The magnetization curve of the spin-½ Heisenberg chain of linked three-pointed stars

Each cell n ∈ ℤ has spins aₙ, bₙ, cₙ and dₙ of length ½ (ħ = 1), and

H = H₀ − h Sᶻ_total, with H₀ = Σₙ [aₙ·bₙ + bₙ·cₙ + bₙ·dₙ + 0.25 dₙ·aₙ₊₁].

Bound M, the ground state's Sᶻ per cell, for h ≥ 0.

Bounds on energies, M and h are rounded outwards (lower ones down, upper ones up). Widths come from the printed bounds.

Let e(h) be the ground-state energy per cell. At h = 1.8, the translates of

K = 0.25 a₁·b₁ + 0.75 a₂·b₂ + b₁·c₁ + b₁·d₁ + 0.25 d₁·a₂ − 0.25 aᶻ₁ − 1.55 aᶻ₂ − 1.25 bᶻ₁ − 0.55 bᶻ₂ − 1.8 cᶻ₁ − 1.8 dᶻ₁

add up to H. The lowest sectors of K begin at −2.649 for total Sᶻ = 0 (20 states), −3.003 for 1 (15), −3.042 for 2 (6) and −2.7875 for 3 (1). So e(1.8) ≥ −3.042.

Below, L ≤ e comes in the same way from clusters of up to ten spins, with the best added operator that cancels between translates. These are separate certificates, which are not printed, and L(1.8) = −3.00879 improves on the bound from K. A matrix-product state with ⟨H₀⟩ ≤ ε and magnetization m (both rounded safely) gives e ≤ U = ε − hm, rounded up. Reversing all spins shows that M ≥ 0 for h > 0. A ground state at h is a trial state at h′, so (h′ − h)M ≤ U(h) − L(h′), and the best h′ on each side gives the last column. A cluster certificate proves M = 2 for h > 2.048.

h | ε | m | U | L | proved M
0 | −1.3319 | 0 | −1.3319 | −1.3375 | within ±0.39
0.2 | −1.20877 | 1 | −1.40877 | −1.4088 | 0.35 to 1.01
0.4 | −1.20877 | 1 | −1.60877 | −1.6088 | 0.99985 to 1.00002
0.6 | −1.20877 | 1 | −1.80877 | −1.80879 | 0.99992 to 1.00002
0.8 | −1.20877 | 1 | −2.00877 | −2.00879 | 0.99995 to 1.00002
1 | −1.20877 | 1 | −2.20877 | −2.20879 | 0.99996 to 1.00003
1.2 | −1.20877 | 1 | −2.40877 | −2.40879 | 0.99997 to 1.00004
1.4 | −1.20877 | 1 | −2.60877 | −2.60879 | 0.99997 to 1.00005
1.6 | −1.20877 | 1 | −2.80877 | −2.80879 | 0.99998 to 1.00010
1.8 | −1.20877 | 1 | −3.00877 | −3.00879 | 0.9999 to 1.0092
2 | −0.8005 | 1.2044 | −3.2093 | −3.2106 | 1.00 to 1.90
2.2 | 0.8125 | 2 | −3.5875 | −3.5875 | 2

The trial energy −1.20877 − h exceeds L(0.2) by at most 0.00003 and L(1.8) by at most 0.00002, so 1 − 0.00003/(h − 0.2) ≤ M ≤ 1 + 0.00002/(1.8 − h) in between. For 0.6 ≤ h ≤ 1.4, this keeps M within 0.99992 to 1.00005, where 1 is 1/2 of saturation. The trial state at h = 0.2 has, averaged over n, ⟨aᶻₙ⟩ = 0.407, ⟨bᶻₙ⟩ = −0.235, ⟨cᶻₙ⟩ = 0.420, ⟨dᶻₙ⟩ = 0.407, ⟨aₙ·bₙ⟩ = −0.424, ⟨bₙ·cₙ⟩ = −0.399, ⟨bₙ·dₙ⟩ = −0.424 and ⟨dₙ·aₙ₊₁⟩ = 0.155.

At h = 1, the rows 0.2 and 1.8 give (−1.4088 + 2.20877)/0.8 ≤ M ≤ (−2.20877 + 3.00879)/0.8. That interval depends on the cluster (a run of sites in the order a₁, b₁, c₁, d₁, a₂, …) as follows. The row a₁…b₂ beats the −3.042 of K on the same cluster, because K has only simple weights and no other added operator.

best of up to three clusters of each length, by the sum of both L | L(0.2) | L(1.8) | M(1) | width, as a part of saturation | time
a₁…a₂ | −1.429 | −3.0152 | 0.974 to 1.009 | 1.8% | 0.08 s
a₁…b₂ | −1.422 | −3.0091 | 0.983 to 1.001 | 0.90% | 0.1 s
c₁…a₃ | −1.4139 | −3.0107 | 0.9935 to 1.0025 | 0.45% | 0.2 s
b₁…a₃ | −1.40905 | −3.00904 | 0.99965 to 1.00034 | 0.035% | 0.4 s
a₁…a₃ | −1.40886 | −3.0088 | 0.99988 to 1.00004 | 0.0080% | 1 s
first table (up to 10 spins) | −1.4088 | −3.00879 | 0.99996 to 1.00003 | 0.0035% | 7 s

The rounded table can't prove an exactly flat plateau, but it limits how wide one can be. A state of magnetization M has ⟨H₀⟩ ≥ L + hM for every row of the first table. To be a ground state it must lie at or below every trial energy, which is possible only between the fields listed here for chosen values of M.

M | ⟨H₀⟩ ≥ | lowest h | highest h
0 | −1.3375 | 0 | (−1.20877 + 1.3375)/1 ≤ 0.13
1 | −1.20879 | (−1.20879 + 1.3319)/1 ≥ 0.12 | (−0.8005 + 1.20879)/(1.2044 − 1) ≤ 2.00